Is there a bond in the 15qσ state of LiH³⁺?

An electron in ℝ³ has H = −½Δ − 3/r_A − 1/r_B in atomic units, with A and B fixed R apart. In ξ = (r_A+r_B)/R and η = (r_B−r_A)/R, the level that becomes 15q in the united atom, 15qσ, has axial angular momentum m = 0, 2 nodes in ξ and 12 nodes in η. With its energy E(R), does W = E + 3/R have a well, or dip under its limit at infinite R?

Bounds are rounded outwards (lower ones down, upper ones up), with the well's depth rounded down and distances after "good to" up. The percentage comes from the printed numbers.

The levels 3sσ, 4pσ, … differ only in η nodes and never cross. At large R the first 12 go to A's n = 3 to 12 and B's n = 3 to 4, so 15qσ ends at −9/338 on A, with n = 13 and parabolic numbers n₁ = 2, n₂ = 10. There W ≈ −0.02663 + 2/R − 52/R² − 2028/R³ (uncertified), which repels at long range through the charges 1 and 2 of the fragments.

With E = −2p²/R², 2r_Ar_B(H−E) is the sum of X = −∂(ξ²−1)∂ + p²(ξ²−1) − 4Rξ on ξ > 1 and Y = −∂(1−η²)∂ + p²(1−η²) − 2Rη on |η| < 1. X's third eigenvalue α and Y's 13th β grow with p and cancel at the level, so 15qσ lies above a trial energy exactly when α + β > 0 there. On Laguerre and Legendre series, X and Y are diagonal plus a sum of squares. Dropping the squares beyond a cut gives exact floors under α and β, and zeroing the coefficients beyond it gives ceilings.
An uncertified scan of the curve suggests three distances, and their energies the trial value W = −0.02002, where p² = 1.5R + 0.01001R²:
R = 100, p² ≈ 250.10: α ≥ −299 and β ≥ 316, so α + β ≥ 17.
R = 150, p² ≈ 450.23: α ≤ −452.5 and β ≤ 452.3, so α + β ≤ −0.2.
R = 200, p² ≈ 700.40: α ≥ −604.7 and β ≥ 605.0, so α + β ≥ 0.3.
So W is under −0.02002 at 150 but above it at 100 and 200, and has a minimum between. Shorter cuts at N Laguerre and L Legendre terms show how many that takes:
N | L | W(100) ≥ | W(150) ≤ | W(200) ≥ | well? | time
4 | 23 | −0.022094 | −0.017420 | −0.054816 | undecided | 20 ms
4 | 26 | −0.021604 | −0.019170 | −0.038481 | undecided | 20 ms
5 | 29 | −0.017614 | −0.020031 | −0.028665 | undecided | 20 ms
5 | 32 | −0.017614 | −0.020033 | −0.020171 | undecided | 20 ms
6 | 32 | −0.016892 | −0.020051 | −0.019989 | yes | 20 ms
7 | 32 | −0.016865 | −0.020051 | −0.019986 | yes | 20 ms

Closer triples narrow it. W(150) is at least 0.00021 under W(140) and 2.7×10⁻⁵ under W(160). W(146) is at least 3.8×10⁻⁵ under W(144) and 1.6×10⁻⁶ under W(148). W(146.6) is at least 5.2×10⁻⁸ under W(146.4) and 9.6×10⁻⁸ under W(146.8). So a minimum lies within 0.2 of 146.6, where W ≤ −0.0200604.

Here are more enclosures along 15qσ. The kinetic energy T, and W's slope, which the virial theorem gives as −(W+T)/R from unrounded values, are uncertified.
R | E | W + 9/338 | T | slope
88 | [−0.04826, −0.04825] | [0.01245, 0.01247] | 0.0403 | −0.00030
120 | [−0.04384, −0.04383] | [0.00778, 0.00780] | 0.0257 | −5.7×10⁻⁵
150 | [−0.040052, −0.040051] | [0.006575, 0.006577] | 0.0196 | 3.2×10⁻⁶
180 | [−0.036663, −0.036662] | [0.006630, 0.006632] | 0.0198 | 8.3×10⁻⁷
232 | [−0.032913, −0.032912] | [0.006645, 0.006647] | 0.0200 | 1×10⁻⁹
370 | [−0.02976, −0.02975] | [0.00497, 0.00499] | 0.0261 | −1.2×10⁻⁵

To cover the gaps between these points, note that the product RE falls as R grows, with slope −T. So a floor under E at R keeps W ≥ −0.02013 inwards as far as (RE + 3)/(−0.02013):
E(232) ≥ −0.03292 gives RW ≥ −4.63744, good to 230.4.
E(230.4) ≥ −0.03301 gives RW ≥ −4.605504, good to 228.8.
E(228.8) ≥ −0.0331 gives RW ≥ −4.57328, good to 227.2.
E(227.2) ≥ −0.03319 gives RW ≥ −4.540768, good to 225.6.
E(225.6) ≥ −0.03328 gives RW ≥ −4.507968, good to 224.
E(224) ≥ −0.03338 gives RW ≥ −4.47712, good to 222.5.
E(222.5) ≥ −0.03347 gives RW ≥ −4.447075, good to 221.
E(221) ≥ −0.03356 gives RW ≥ −4.41676, good to 219.5.
E(219.5) ≥ −0.03365 gives RW ≥ −4.386175, good to 217.9.
E(217.9) ≥ −0.03376 gives RW ≥ −4.356304, good to 216.5.
In all, 98 steps reach 0, the shortest 0.50 long at R = 147. W ≥ −0.020075 takes 195 steps (3.6 s). W ≥ −0.0200625 takes 371 steps (8.3 s).

So the least W for R ≤ 232 is in [−0.0200625, −0.0200604], a gap of 2.7% of the depth 7.85×10⁻⁵ that comes next. Leaving the well outwards costs at least 7.85×10⁻⁵ hartree, as W(232) ≥ −0.0199819. Its bottom is at least 0.0065 above −9/338, so this well is only metastable.